The order of the levels of the Lorentzian-screened Coulomb potential

In the continuum in three dimensions, H = −½∇² + V(r) in atomic units, with V(r) = −1/(r(1 + 0.0005r²)). A level's label starts with its number of radial nodes plus ℓ + 1. In what order do the lowest levels come, and how short a proof does each step have?

Bounds are rounded outwards (lower ones down, upper ones up), and each staircase's heights away from the curve that it bounds, sometimes with an extra margin. Gaps between levels come from the printed numbers.

At a fixed energy ε, w = √r times the radial function obeys w″ = Qw in the variable ln r, with Q = (ℓ + ½)² + 2r²(V − ε). By Sturm's theorem its zeros count the sector's levels below ε, and raising Q can only remove zeros. So a staircase above Q can prove that one level is below ε, and a staircase below Q that the next is above. The table lists consecutive levels from a validated integration, with the running number of states, not counting spin. It then gives the gap to the next level, between the middles of their intervals and relative to the lower one's binding energy, a separating ε, and the fewest steps found for the two staircases, with at most 60 each and round radii.

level | E between | states | gap | ε | steps
1s | −0.4993 and −0.4992 | 1 | 75% | −0.24 | 5 + 2
2p | −0.122564 and −0.122563 | 4 | 0.38% | – | none found
2s | −0.122093 and −0.122092 | 5 | 58% | −0.07 | 7 + 3
3d | −0.050767 and −0.050766 | 10 | 1.5% | – | none found
3p | −0.050007 and −0.050006 | 13 | 0.76% | – | none found
3s | −0.049626 and −0.049625 | 14 | 52% | −0.028 | 9 + 4
4f | −0.023981 and −0.023980 | 21 | 2.9% | – | none found
4d | −0.023292 and −0.023291 | 26 | 2.0% | – | none found
4p | −0.022823 and −0.022822 | 29 | – | – | –

On a step of height ±k², let a be k times its length in ln r. Then y = w′/w becomes k(y + k tanh a)/(k + y tanh a) for +k², and k(y − k tan a)/(k + y tan a) for −k². A finite first step starts w at y = k, and the last step adds a zero if it's entered with y < −k. A wall is an infinitely high step, which starts w at zero or ends the count. Each row gives the radius where a step ends, its height (proved in interval arithmetic), a, the new y and the zeros so far. The proof itself uses unrounded a and y.

For 1s < −0.24, Q = 0.25 + 0.48r² − 2r/(1 + 0.0005r²), and a staircase above Q must give at least one zero:
r | height | a | y | zeros
0.38 | 0.26 | – | 0.5099 | 0
0.91 | −0.44 | 0.5793 | 0.05058 | 0
3.2 | −1.17 | 1.360 | −4.110 | 0
6.5 | 7.8 | 1.979 | 3.414 | 1
∞ | wall | – | – | 1

For 2p > −0.24, Q = 2.25 + 0.48r² − 2r/(1 + 0.0005r²), and a staircase below Q must give no zeros:
r | height | a | y | zeros
21 | 0.175 | – | 0.4183 | 0
∞ | 179.517 | – | k ≈ 13.40 | 0

For 2s < −0.07, Q = 0.25 + 0.14r² − 2r/(1 + 0.0005r²), and a staircase above Q must give at least two zeros:
r | height | a | y | zeros
0.26 | 0.26 | – | 0.5099 | 0
0.58 | −0.26 | 0.4091 | 0.2015 | 0
1.05 | −0.86 | 0.5504 | −0.3244 | 0
3.8 | −1.69 | 1.672 | 3.608 | 1
9.5 | −5.27 | 2.103 | −4.503 | 1
16.5 | 9.32 | 1.685 | 4.385 | 2
∞ | wall | – | – | 2

For 3d > −0.07, Q = 6.25 + 0.14r² − 2r/(1 + 0.0005r²), and a staircase below Q must give no zeros:
r | height | a | y | zeros
3.4 | 1.107 | – | 1.052 | 0
14.5 | −0.572 | 1.097 | −0.1138 | 0
∞ | 9.443 | – | k ≈ 3.073 | 0

For 3s < −0.028, Q = 0.25 + 0.056r² − 2r/(1 + 0.0005r²), and a staircase above Q must give at least three zeros:
r | height | a | y | zeros
0.33 | 0.3 | – | 0.5477 | 0
0.75 | −0.4 | 0.5192 | 0.1246 | 0
1.3 | −1.2 | 0.6025 | −0.5833 | 0
4.5 | −2.2 | 1.842 | 1.969 | 1
8.5 | −7.5 | 1.742 | −5.635 | 1
18.5 | −12.1 | 2.705 | −2.286 | 2
23 | −6.5 | 0.5551 | −8.711 | 2
34 | 21.9 | 1.829 | 5.556 | 3
∞ | wall | – | – | 3

For 4f > −0.028, Q = 12.25 + 0.056r² − 2r/(1 + 0.0005r²), and a staircase below Q must give no zeros:
r | height | a | y | zeros
6.4 | 2 | – | 1.414 | 0
9.1 | −0.59 | 0.2704 | 0.7954 | 0
23 | −2.29 | 1.403 | −1.984 | 0
∞ | 5.49 | – | k ≈ 2.343 | 0